Quantum free energy of a fourfold warped Mexican hat at T = 1/3

With ħ and Boltzmann's constant 1, H = (p_x² + p_y²)/2 + V on the whole plane, and V = −3x² − 3y² + (x² + y²)² + (1/4)x²y². Bound F = −T ln Z, where Z = tr e^(−H/T).

Bounds are rounded outwards (lower ones down, upper ones up), and the gaps between them come from the printed numbers, unless stated otherwise.

Expanded, V = x⁴ + (9/4)x²y² + y⁴ − 3x² − 3y².

Take a Gaussian state centred at 0 with covariances [4/9, 0; 0, 4/9] in position and [2/3, 0; 0, 2/3] in momentum. By Wick, ⟨x⁴⟩ = 16/27, ⟨x²y²⟩ = 16/81, ⟨y⁴⟩ = 16/27, ⟨x²⟩ = 4/9 and ⟨y²⟩ = 4/9, so ⟨H⟩ = 2/3 + 16/27 + 4/9 + 16/27 − 4/3 − 4/3 = −10/27. The covariances' product has eigenvalues (n + ½)² = 8/27, 8/27, and those Bose occupations give the entropy S = Σ[(n + 1)ln(n + 1) − n ln n] ≈ 0.3669. Any state has ⟨H⟩ − TS ≥ F (Gibbs–Bogoliubov), so F ≤ −0.4926.

Oscillator states |n,m⟩ of frequencies 5/4 and 5/4 have ⟨H⟩ = (24/25)n² + (36/25)nm + (24/25)m² − (19/200)n − (19/200)m − 91/200, whose lowest values are −0.455, 0.410, 0.410, 2.715, 3.195, 3.195. By Peierls's inequality their Boltzmann factors sum to at most Z, so all those with n, m ≤ 17 together give F ≤ −0.5014.

From below, V = (1/4)x² + (1/4)y² − 169/64 + P with P = (x² + y² − 13/8)² + (1/4)(xy)² ≥ 0. Dropping P lowers every level, and leaves a harmonic well with floor −169/64 and ω² = 1/2, 1/2. The floor plus Σ T ln(2 sinh(ω/2T)), about −2.64063 + 0.31099 + 0.31099, gives F ≥ −2.0187.

Golden–Thompson, tr e^(A+B) ≤ tr e^A e^B, puts F above its classical value: Z ≤ (T/2π) ∫e^(−V/T). The first factor is 0.05305, and interval arithmetic puts the integral at most 2236, so F ≥ −1.5920.

Jensen's inequality for paths about their centroid (Feynman–Hibbs) smears V with variance 1/(12T) = 1/4 into x⁴ + (9/4)x²y² + y⁴ − (15/16)x² − (15/16)y² − 63/64. The same formula then bounds Z from below, with an integral of at least 100.209, so F ≤ −0.5569.

Another split, picked for its gap in a larger basis, is V = 3x² + 3y² − 9 + P with P = (x² + y² − 3)² + (1/4)(xy)². Now keep P, and let Π project on the harmonic well's states of few quanta. The levels of ΠHΠ bound F from above. Replacing P by the smaller PΠ(ΠPΠ)⁻¹ΠP (Bazley–Fox) bounds it from below, and changes only finitely many harmonic levels, so the rest sum exactly. Gaps are relative to the estimated mean energy above V's minimum, Δ ≈ 1.60.
quanta | states | F ≥ | F ≤ | gap/Δ | time
1 | 3 | −2.432 | 0.269 | 169% | <0.01 s
2 | 6 | −1.138 | −0.670 | 29% | <0.01 s
4 | 15 | −0.846 | −0.817 | 1.8% | <0.01 s
6 | 28 | −0.8390 | −0.8301 | 0.56% | <0.01 s
8 | 45 | −0.8371 | −0.8359 | 0.075% | <0.01 s
12 | 91 | −0.836780 | −0.836723 | 0.0036% | 0.02 s
16 | 153 | −0.8367670 | −0.8367651 | 0.00012% | 0.07 s
22 | 276 | −0.8367667 | −0.8367665 | 1.3×10⁻⁵% | 0.2 s
With 15 states the first levels lie in [−0.79, −0.76], [−0.01, 0.05], [−0.01, 0.05], [1.22, 1.29], [1.34, 1.42], [2.36, 2.45]. With the first split, 45 states would leave an unrounded gap of 13% of Δ. That split's harmonic bound beats the first row's lower bound.

These are the bounds on F over a range of temperatures, with each simple method's parameters chosen anew.
T | harmonic: F ≥ | classical: F ≥ | 276 states | Gaussian: F ≤ | Peierls: F ≤ | Hibbs: F ≤
2/3 | −2.400 | −1.686 | [−1.140, −1.139] | −0.689 | −0.775 | −1.033
1/3 | −2.019 | −1.592 | [−0.837, −0.836] | −0.492 | −0.501 | −0.556
1/6 | −1.936 | −1.720 | [−0.781, −0.780] | −0.472 | −0.474 | −0.174
1/12 | −1.928 | −1.875 | [−0.778, −0.777] | −0.472 | −0.474 | 2.861